Temple and Schur bounds for Fe₄ as a sulfide-bridged cubane

Sites 1, 2 are Fe²⁺ (s = 2); sites 3, 4 are Fe³⁺ (s = 5/2). H = Σ J Sᵢ·Sⱼ over 6 bonds (model values, cm⁻¹):
J = 400 on 3–4
J = 100 on 1–3, 1–4, 2–4
J = 70 on 2–3
J = 60 on 1–2
Bound E(S), the lowest energy of total spin S, and find the ground state's spin.

Bounds are rounded outwards (lower ones down, upper ones up), and the terms of Schur's sum are rounded up. Errors and differences come from the printed numbers.

With S(…) summing spins, H is H₀ = 60 S₁·S₂ + 400 S₃·S₄ + 100 S(1,2)·S(3,4) plus V = −30 S₂·S₃. If S(1,2) and S(3,4) have spins a and b, H₀ has Kambe's levels ε = −20 a(a+1) + 150 b(b+1) + 50 S(S+1) − 3860. Also −30 S₂·S₃ ≥ −30×2×(5/2) = −150.

By Weyl, a sector's nth level is at least its nth ε − 150; ρ is this bound for n = 2. Its first Kambe state has ⟨H⟩ = η ≥ E, where each bond of V adds J × projection factors × the dot product of the groups it joins. V's squared elements w to other states follow from 6j symbols, and only nonzero ones are listed. Temple gives E ≥ η − Σw/(ρ − η) if η < ρ. The Schur complement gives E ≥ L if L < ρ and Σ w/(ε − 150 − L) ≤ η − L.

S = 0, 5 multiplets: (a, b) = (0, 0) at ε = −3860, (1, 1) at −3600, (2, 2) at −3080, (3, 3) at −2300, …
  η = −3860 + 0 = −3860, and ρ = −3750.
  To (1, 1) at −3600: w = 30²×35/2 = 15750
  Temple: E ≥ −3860 − 15750/110 ≥ −4003.2.
  Schur: L = −3942.1 works, as 15750/192.1 ≤ 81.99 ≤ 82.1.

S = 1, 13 multiplets: (a, b) = (1, 0) at ε = −3800, (2, 1) at −3580, (1, 1) at −3500, (0, 1) at −3460, …
  η = −3800 + 0 = −3800, and ρ = −3730.
  To (2, 1) at −3580: w = 30²×245/24 = 9187.5
  To (1, 1) at −3500: w = 30²×35/24 = 1312.5
  To (0, 1) at −3460: w = 30²×35/6 = 5250
  Temple: E ≥ −3800 − 15750/70 ≥ −4025.0, worse than Weyl's −3950.
  Schur: L = −3884.3 works, as 9187.5/154.3 + 1312.5/234.3 + 5250/274.3 ≤ 59.55 + 5.61 + 19.14 = 84.3 ≤ 84.3.

S = 2, 18 multiplets: (a, b) = (2, 0) at ε = −3680, (3, 1) at −3500, (2, 1) at −3380, (1, 1) at −3300, …
  η = −3680 + 0 = −3680, and ρ = −3650.
  To (3, 1) at −3500: w = 30²×7 = 6300
  To (2, 1) at −3380: w = 30²×35/8 = 3937.5
  To (1, 1) at −3300: w = 30²×49/8 = 5512.5
  Temple: E ≥ −3680 − 15750/30 ≥ −4205.0, worse than Weyl's −3830.
  Schur: L = −3767.6 works, as 6300/117.6 + 3937.5/237.6 + 5512.5/317.6 ≤ 53.58 + 16.58 + 17.36 = 87.52 ≤ 87.6.

Diagonalization certifies −3910.216 ≤ E(0) ≤ −3910.215. Errors from that upper end, relative to η − E ≈ −3860 + 3910.215 = 50.215, with Schur and Ritz keeping the lowest Kambe states exactly:
  Weyl: ≥ −4010 (199%)
  Temple: ≥ −4003.2 (185%)
  1 state: ≥ −3942.1 (63%), ≤ −3860 (100%)
  2 states: ≥ −3910.67 (0.91%), ≤ −3908.6 (3.2%)
  3 states: ≥ −3910.217 (<0.01%), ≤ −3910.208 (0.014%)
Second-order perturbation theory, −3860 − 15750/260 ≈ −3920.6, is too low by 21% of η − E.

For other spins Weyl gives E(3) ≥ −3650 from (3, 0), E(4) ≥ −3410 from (4, 0), E(5) ≥ −2610 from (4, 1), and no less for the rest. So S = 0 is lowest, by between −3884.3 + 3910.215 = 25.915 and −3800 + 3910.216 = 110.216 cm⁻¹.